Sharing out the kinetic energy in He₃H₂⁷⁺ as a piece of the body-centred cubic lattice

Nuclei 1–5, of charges 2, 1, 2, 1, 2, are fixed at (0,2,1), (1,1,0), (2,0,1), (3,1,0) and (4,2,1), in units of 1.2/√3. An electron in ℝ³, at distances r₁, …, r₅ from them, has H = −½Δ − 2/r₁ − 1/r₂ − 2/r₃ − 1/r₄ − 2/r₅ in atomic units. How well do fragments of fewer than 5 nuclei bound its ground energy E from below?

Bounds are rounded outwards (lower ones down, upper ones up). Gaps, and the percentages of them closed, come from the printed bounds.

The point group Cs makes the sites within {1,5} and {2,4} equivalent. The distances are
site | to 1 | to 2 | to 3 | to 4 | to 5
1 | 0 | 1.2 | 1.96 | 2.30 | 2.77
2 | 1.2 | 0 | 1.2 | 1.39 | 2.30
3 | 1.96 | 1.2 | 0 | 1.2 | 1.96

If H is an average of Hamiltonians with charges on fewer sites, E is at least the average of their ground energies, since H's ground state is a trial state for each of these fragments. If each fragment's weight is shared among its images under Cs, it's enough to match the total charges 4 on {1,5}, 2 on {2,4} and 2 on {3}. Single atoms do best with charge 8 each and the weights 1/2, 1/4 and 1/4, which gives E ≥ −32. For more sites, a search with linear programs picks weights, and charges in steps of 0.5. Pairs are certified in spheroidal coordinates, larger fragments by Birman–Schwinger.

With nearest-neighbour pairs:
−½Δ − 6/r₁ − 2/r₂ (sites 1.2 apart) ≥ −19.68, weight 2/3
−½Δ − 2/r₂ − 6/r₃ (sites 1.2 apart) ≥ −19.68, weight 1/3
The charges add up: (2/3)(6) = 4 on {1,5}; (2/3)(2) + (1/3)(2) = 2 on {2,4}; (1/3)(6) = 2 on {3}. So E ≥ −(2/3)(19.68) − (1/3)(19.68) ≥ −19.68.

With all pairs:
−½Δ − 4/r₁ − 4/r₃ (sites 1.96 apart) ≥ −10.09, weight 1/2
−½Δ − 4/r₁ − 4/r₄ (sites 2.30 apart) ≥ −9.76, weight 1/2
The charges add up: (1/2)(4) + (1/2)(4) = 4 on {1,5}; (1/2)(4) = 2 on {2,4}; (1/2)(4) = 2 on {3}. So E ≥ −(1/2)(10.09) − (1/2)(9.76) ≥ −9.93.

With triples:
−½Δ − 3/r₁ − 2.5/r₂ − 3/r₄ (sites 1.2, 2.30, 1.39 apart) ≥ −8.42, weight 8/37
−½Δ − 3/r₁ − 2.5/r₃ − 2.5/r₄ (sites 1.96, 2.30, 1.2 apart) ≥ −7.22, weight 12/37
−½Δ − 2.5/r₁ − 2.5/r₃ − 2.5/r₅ (sites 1.96, 2.77, 1.96 apart) ≥ −5.82, weight 14/37
−½Δ − 3/r₁ − 3/r₃ − 3/r₅ ≥ −7.67, weight 3/37
The charges add up: (8/37)(3) + (12/37)(3) + (14/37)(5) + (3/37)(6) = 4 on {1,5}; (8/37)(5.5) + (12/37)(2.5) = 2 on {2,4}; (12/37)(2.5) + (14/37)(2.5) + (3/37)(3) = 2 on {3}. So E ≥ −(8/37)(8.42) − (12/37)(7.22) − (14/37)(5.82) − (3/37)(7.67) ≥ −6.99.

With quadruples:
−½Δ − 2/r₁ − 1.5/r₂ − 2/r₃ − 2/r₄ (sites 1.2, 1.96, 2.30, 1.2, 1.39, 1.2 apart) ≥ −6.54, weight 1/7
−½Δ − 2.5/r₁ − 2/r₂ − 2/r₃ − 2.5/r₄ ≥ −8.20, weight 1/14
−½Δ − 2/r₁ − 1.5/r₂ − 2/r₃ − 2.5/r₅ (sites 1.2, 1.96, 2.77, 1.2, 2.30, 1.96 apart) ≥ −6.06, weight 11/14
The charges add up: (1/7)(2) + (1/14)(2.5) + (11/14)(4.5) = 4 on {1,5}; (1/7)(3.5) + (1/14)(4.5) + (11/14)(1.5) = 2 on {2,4}; (1/7)(2) + (1/14)(2) + (11/14)(2) = 2 on {3}. So E ≥ −(1/7)(6.54) − (1/14)(8.20) − (11/14)(6.06) ≥ −6.29.

All 5 nuclei together, with 11 Sturmian shells each, give −6.057 ≤ E ≤ −6.028 in 2.0 s. Gaps are measured from −6.028.
fragments | site sets tried | lower | gap/(−E) | previous gap closed | added time
atoms | 3 | −32 | 431% | – | –
nearest-neighbour pairs | 2 | −19.68 | 226% | 47% | 0.4 s
all pairs | 6 | −9.93 | 65% | 71% | 0.4 s
triples | 6 | −6.99 | 16% | 75% | 26 s
quadruples | 3 | −6.29 | 4.3% | 73% | 14 s

By weight, the chosen pairs are 2.13 apart, against 1.75 over all 10 pairs. Searching again without one pair and its equivalents takes −9.93 to −10.62 for {1,3} and −10.20 for {1,4}. The pair bound lets each fragment choose its own state, with these uncertified moments:
state | ⟨−½Δ⟩ | ⟨1/r⟩ at 1,5 | ⟨1/r⟩ at 2,4 | ⟨1/r⟩ at 3
{1,3}, charges 4, 4 | 7.76 | 2.23 | – | 2.23
{1,4}, charges 4, 4 | 7.90 | 2.21 | 2.21 | –
all 5 | 1.7 | 0.652 | 1.01 | 1.58
On average they pay 7.83 of kinetic energy for 17.8 of attraction, where the real state pays 1.7 for 7.7.

The nuclei repel by at least 14.65, so the −9.93 from all pairs, unlike the atoms' bound, puts this geometry above −2, the energy of He⁺ and 4 distant bare nuclei.